Vibrational levels v = 0 to 6 of ¹¹⁸Sn⁸⁰Se

The ¹Σ⁺ state of ¹¹⁸Sn⁸⁰Se, not rotating, is modelled in cm⁻¹ on the whole line by

H = −0.6937 d²/dx² + V, V = 39160y² + 900y³ + 700y⁴ − 200y⁵ + 800y⁶, y = 1 − e⁻ˣ < 1.

Here x = 1.4(r − 2.343) for a bond length r in Å, and the reduced mass 47.631 u gives the kinetic coefficient K = 0.6937. V was fitted to CCSD(T)/def2-TZVPP energies from 2.13 to 2.66 Å (rms error 0.09 cm⁻¹ about its unrounded minimum) and made to keep a single well outside that range; the rounded numbers define H.

Enclose the eigenvalues E₀ < … < E₆. Could a single Morse curve have these 7 levels? All claims are about this model, not about experiment.

Bounds, including derived ones and any figure marked "at least", are rounded outwards (lower ones down, upper ones up). Unless stated otherwise, widths and differences come from the printed numbers.

A lower bound on E₆ from a trial function needs one on E₇ first. The Morse curve M = 39000(y + 0.0005)² − 2 lies under V, since V − M ≈ 1.99 − 39y + 160y² + 900y³ + 700y⁴ − 200y⁵ + 800y⁶ is never negative for y ≤ 1 (Sturm's theorem). Its levels, 329.1283(v + ½) − 0.6937(v + ½)² − 2, are lower bounds by the min–max principle: E₀ ≥ 162.3, E₁ ≥ 490.1, E₂ ≥ 816.4, E₃ ≥ 1141.4, E₄ ≥ 1465.0, E₅ ≥ 1787.2, E₆ ≥ 2108.0 and E₇ ≥ 2427.4.

As trial functions take φ_v = exp(−(237.29 − v)x − 237.7e⁻ˣ) L_v^(474.58 − 2v)(475.4e⁻ˣ), with L a Laguerre polynomial. They are the eigenfunctions of a Morse curve close to 39195(y + 0.000379)², and their mean energies ε and variances σ² are rational. Kato's inequalities, ε − σ²/(β − ε) ≤ E_v ≤ ε + σ²/(ε − α) for E_(v−1) ≤ α < ε < β ≤ E_(v+1), pass each level's best bound so far to its neighbour. Going down, the first step is 2115.12843 − 5.8928/(2427.4 − 2115.12843) for E₆. Going up from E₀ ≤ 164.6625, the first step is 492.99410 + 2.831/328.3316 for E₁.

v | ε | σ² | lower | upper
0 | 164.66244 | 1.264 | 164.6585 | 164.6625
1 | 492.99410 | 2.831 | 492.9854 | 493.0028
2 | 820.02377 | 2.914 | 820.0148 | 820.0327
3 | 1145.75176 | 2.393 | 1145.7443 | 1145.7592
4 | 1470.17835 | 2.138 | 1470.1717 | 1470.1850
5 | 1793.30382 | 3.017 | 1793.2944 | 1793.3132
6 | 2115.12843 | 5.8928 | 2115.1095 | 2115.1468

Lehmann's method uses all functions at once: if (H − λ)(H − 2427.4) is negative on a j-dimensional space, at least j levels lie between λ and 2427.4, and as at most 7 lie below that, E_(7−j) > λ. Take exp(−(231.29 + k)x − 237.7e⁻ˣ) for k = 0, …, N − 1, which span φ₀ to φ₆ at N = 7. With Ritz values from above, the widths for some of the levels, in parts per million of the fundamental (328.3 cm⁻¹), are as follows. The first row is the table above, and the others are taken before rounding. Only the first row's time includes optimizing the exponents.

functions | E₀ | E₁ | E₃ | E₄ | E₅ | E₆ | time
one each | 12 | 53 | 45 | 41 | 57 | 110 | 700 ms
N = 7 | <0.001 | <0.001 | 0.14 | 4.4 | 11 | 47 | 9 ms
N = 11 | <0.001 | <0.001 | <0.001 | <0.001 | <0.001 | 0.036 | 10 ms
N = 15 | <0.001 | <0.001 | <0.001 | <0.001 | <0.001 | <0.001 | 20 ms

For v = 2 and 3, ε is provably below E_v (by up to 0.00098), so the mean alone would have been a false upper bound. The best of these enclosures for ¹¹⁸Sn⁸⁰Se, rounded outwards, are:

v | E_v | E_v − 2E_(v−1) + E_(v−2)
0 | [164.65868, 164.65869] | –
1 | [492.99324, 492.99325] | –
2 | [820.02450, 820.02451] | [−1.30332, −1.30328]
3 | [1145.75274, 1145.75275] | [−1.30304, −1.30300]
4 | [1470.17825, 1470.17826] | [−1.30275, −1.30271]
5 | [1793.30128, 1793.30129] | [−1.30250, −1.30246]
6 | [2115.12208, 2115.12209] | [−1.30225, −1.30221]

A Morse spectrum has equal second differences, so these levels are not one. Extrapolating it from the lowest three gives 15E₂ − 24E₁ + 10E₀ for v = 6. That lies in [2115.11630, 2115.11679], and is too low by at least 0.0052 cm⁻¹.

Gaps and ratios use the printed bounds unless stated. Intermediate decimals and uncertified values are each rounded from full precision.